Three spin-½ fermions in a triple well, in one dimension

Three spin-½ fermions (ħ = m = 1) move in the continuum on the whole line, in the potential v(x) = −5/cosh²((x + 2.25)/0.75) − 5/cosh²((x + 0.25)/0.75) − 5/cosh²((x − 2.25)/0.75). They have the Rydberg-dressed repulsion w(r) = 1/[1 + (r/2)⁶]. E is the lowest doublet, and E′ the lowest quartet.

Bounds, including those on v and orbital energies, are rounded outwards (lower ones down, upper ones up). Gaps come from the printed numbers.

Cutting the line at ±6 with Neumann conditions can only lower E, and v ≥ −0.001 outside. With one, two or three particles out there, their repulsion dropped and the rest bounded as below, the energy is at least −6.936 − 0.001 = −6.937, −3.691 − 2 × 0.001 = −3.693 or −3 × 0.001 = −0.003. So a lower bound for |x| < 6 holds on the whole line, up to −6.937.

Inside the cuts, orbitals 1 to 4 have energies of at least −3.691, −3.367, −3.274, −1.381. Dropping w gives E ≥ −2 × 3.691 − 3.367 = −10.749.

A preliminary trial state gives E ≤ −9.71. Bazley's inequality w ≥ P[P(w + c)⁻¹P]⁻¹P − c holds for any projection P and shift c > 0. If P keeps the orbital products with energy under the cutoff −9.71 + 3c, all others stay at or above −9.71, and a finite matrix gives the bound. Projected singly, the pairs in the orbitals (1,1,2), even or odd under exchange, would trade means for harmonic means:
pair | number | ⟨w⟩ | 1/⟨1/(w + 0.5)⟩ − 0.5
(1,1) even | 1 | 0.812 | 0.718
(1,2) odd | 1.5 | 0.344 − 0.086 ≈ 0.258 | 0.168
(1,2) even | 0.5 | 0.344 + 0.086 ≈ 0.430 | 0.262
First order is about −10.749 + 0.812 + 1.5 × 0.258 + 0.5 × 0.430 ≈ −9.335. The cutoff −8.21 keeps 13 doublets and gives −9.758. The best trial state's main configurations in the first eight orbitals have these uncertified weights.
orbitals | energy | in that matrix's lowest state | in the best trial state
(1,1,2) | −2 × 3.691 − 3.367 = −10.749 | 0.6536 | 0.6681
(1,1,3) | −2 × 3.691 − 3.274 = −10.656 | 0.2081 | 0.2030
(1,2,3) | −3.691 − 3.367 − 3.274 = −10.332 | 0.0555 | 0.0642
(2,3,3) | −3.367 − 2 × 3.274 = −9.915 | 0.0438 | 0.0271
(2,2,3) | −2 × 3.367 − 3.274 = −10.008 | 0.0193 | 0.0132
(1,2,2) | −3.691 − 2 × 3.367 = −10.425 | 0.0093 | 0.0108
(1,3,3) | −3.691 − 2 × 3.274 = −10.239 | 0.0060 | 0.0062
all others | – | 0.0044 | 0.0074

Rayleigh–Ritz with walls at ±6 gives upper bounds, and gaps are relative to w's effect, 1.03.
c | cutoff | Neumann states | lower | upper | gap | time
0.5 | −8.21 | 13 | −9.758 | −9.704 | 5.2% | 60 ms
1 | −6.71 | 45 | −9.727 | −9.716 | 1.1% | 70 ms
2 | −3.71 | 157 | −9.7197 | −9.7177 | 0.19% | 0.11 s
3 | −0.71 | 385 | −9.71853 | −9.71813 | 0.039% | 0.24 s
5 | 5.29 | 1127 | −9.718292 | −9.718215 | 0.0075% | 1.3 s
With fewer states, Neumann cuts at ±3 give −10.461 inside and −9.618 outside, and walls there give −8.987. Neumann cuts at ±4 give −9.729 inside and −7.128 outside, and walls there give −9.708. Altogether −9.718292 ≤ E ≤ −9.718215.

The same method encloses the other state.
state | bound without w (inside the cuts) | main orbitals and weight | lower | upper | minus E
lowest quartet | −10.332 | (1,2,3), 99% | −9.490798 | −9.490767 | [0.227417, 0.227525]

Other repulsions give:
w | E | E′ − E
0.1/[1 + (r/2)⁶] | [−10.62142, −10.62140] | [0.37804, 0.37807]
0.25/[1 + (r/2)⁶] | [−10.45513, −10.45508] | [0.34120, 0.34126]
0.5/[1 + (r/2)⁶] | [−10.19768, −10.19755] | [0.29576, 0.29592]
1.5/[1 + (r/2)⁶] | [−9.27077, −9.26992] | [0.17325, 0.17427]